Sharing out the kinetic energy in HeH₉¹⁰⁺ as an octagonal umbrella

Nucleus 1 (charge 1) is at (0,0,0); nuclei 2–9 (charge 1) are at height z = −0.4, 1.3 from the z axis, at azimuths 0°, 45°, …, 315°; nucleus 10 (charge 2) is at (0,0,0.6). They are held fixed. An electron in ℝ³, at distances r₁, …, r₁₀ from them, has H = −½Δ − 1/r₁ − … − 1/r₉ − 2/r₁₀ in atomic units. How well do fragments of fewer than 10 nuclei bound its ground energy E from below?

Bounds are rounded outwards (lower ones down, upper ones up). Gaps, and the percentages of them closed, come from the printed bounds.

The point group C₈v makes the sites within {2–9} equivalent. The distances are
site | to 1 | to 2–9 | to 10
1 | – | 1.36 (×8) | 0.6
2 | 1.36 | 0.995 (×2), 1.84 (×2), 2.40 (×2), 2.6 | 1.64
10 | 0.6 | 1.64 (×8) | –

If H is an average of Hamiltonians with charges on fewer sites, E is at least the average of their ground energies, since H's ground state is a trial state for each of these fragments. If each fragment's weight is shared among its images under C₈v, it's enough to match the total charges 1 on {1}, 8 on {2–9} and 2 on {10}. Single atoms do best with charge 11 each and the weights 1/11, 8/11 and 2/11, which gives E ≥ −60.5. For more sites, a search with linear programs picks weights, and charges in steps of 0.5. Beyond pairs it skips some sets of sites, favouring the most spread out. Pairs are certified in spheroidal coordinates, larger fragments by Birman–Schwinger.

With nearest-neighbour pairs:
−½Δ − 3/r₁ − 6/r₁₀ (sites 0.6 apart) ≥ −23.16, weight 1/3
−½Δ − 6/r₂ − 6/r₃ (sites 0.995 apart) ≥ −24.48, weight 2/3
The charges add up: (1/3)(3) = 1 on {1}; (2/3)(12) = 8 on {2–9}; (1/3)(6) = 2 on {10}. So E ≥ −(1/3)(23.16) − (2/3)(24.48) ≥ −24.04.

With all pairs:
−½Δ − 5.5/r₁ − 5.5/r₂ (sites 1.36 apart) ≥ −19.29, weight 2/11
−½Δ − 5.5/r₂ − 5.5/r₆ (sites 2.6 apart) ≥ −17.25, weight 5/11
−½Δ − 5.5/r₂ − 5.5/r₁₀ (sites 1.64 apart) ≥ −18.52, weight 4/11
The charges add up: (2/11)(5.5) = 1 on {1}; (2/11)(5.5) + (5/11)(11) + (4/11)(5.5) = 8 on {2–9}; (4/11)(5.5) = 2 on {10}. So E ≥ −(2/11)(19.29) − (5/11)(17.25) − (4/11)(18.52) ≥ −18.09.

With triples:
−½Δ − 3.5/r₁ − 4/r₂ − 4/r₆ (sites 1.36, 1.36, 2.6 apart) ≥ −12.51, weight 2/7
−½Δ − 3.5/r₂ − 3.5/r₄ − 3.5/r₇ (sites 1.84, 2.40, 2.40 apart) ≥ −9.67, weight 8/49
−½Δ − 3.5/r₂ − 3.5/r₆ − 3.5/r₁₀ (sites 2.6, 1.64, 1.64 apart) ≥ −10.51, weight 20/49
−½Δ − 4/r₂ − 4/r₆ − 4/r₁₀ ≥ −12.99, weight 1/7
The charges add up: (2/7)(3.5) = 1 on {1}; (2/7)(8) + (8/49)(10.5) + (20/49)(7) + (1/7)(8) = 8 on {2–9}; (20/49)(3.5) + (1/7)(4) = 2 on {10}. So E ≥ −(2/7)(12.51) − (8/49)(9.67) − (20/49)(10.51) − (1/7)(12.99) ≥ −11.30.

With quadruples:
−½Δ − 3/r₁ − 1.5/r₂ − 1.5/r₄ − 2/r₇ (sites 1.36, 1.36, 1.36, 1.84, 2.40, 2.40 apart) ≥ −8.24, weight 1/9
−½Δ − 3/r₁ − 2/r₂ − 2/r₄ − 2.5/r₇ ≥ −9.37, weight 2/9
−½Δ − 3/r₂ − 3/r₄ − 3/r₇ − 3/r₁₀ (sites 1.84, 2.40, 1.64, 2.40, 1.64, 1.64 apart) ≥ −10.27, weight 2/3
The charges add up: (1/9)(3) + (2/9)(3) = 1 on {1}; (1/9)(5) + (2/9)(6.5) + (2/3)(9) = 8 on {2–9}; (2/3)(3) = 2 on {10}. So E ≥ −(1/9)(8.24) − (2/9)(9.37) − (2/3)(10.27) ≥ −9.85.

All 10 nuclei together, with 16 Sturmian shells each, give −8.8871 ≤ E ≤ −8.8772 in 2.5 s. Gaps are measured from −8.8772.
fragments | site sets tried | lower | gap/(−E) | previous gap closed | added time
atoms | 3 | −60.5 | 582% | – | –
nearest-neighbour pairs | 2 | −24.04 | 171% | 71% | 0.6 s
all pairs | 7 | −18.09 | 104% | 39% | 0.7 s
triples | 8 | −11.30 | 27% | 74% | 21 s
quadruples | 8 | −9.85 | 11% | 60% | 13 s

By weight, the chosen pairs are 2.03 apart, against 1.71 over all 45 pairs. Searching again without one pair and its equivalents takes −18.09 to −21.26 for {2,10}, −19.13 for {1,2} and −18.16 for {2,6}. The pair bound lets each fragment choose its own state, with these uncertified moments:
state | ⟨−½Δ⟩ | ⟨1/r⟩ at 1 | ⟨1/r⟩ at 2–9 | ⟨1/r⟩ at 10
{1,2}, charges 5.5, 5.5 | 14.6 | 3.08 | 3.08 | –
{2,6}, charges 5.5, 5.5 | 15.1 | – | 2.94 | –
{2,10}, charges 5.5, 5.5 | 14.9 | – | 3.04 | 3.04
all 10 | 2.3 | 1.84 | 0.703 | 1.85
On average they pay 14.9 of kinetic energy for 33.0 of attraction, where the real state pays 2.3 for 11.2.

The nuclei repel by at least 36.23, so the −24.04 from nearest-neighbour pairs, unlike the atoms' bound, puts this geometry above −2, the energy of He⁺ and 9 distant bare nuclei.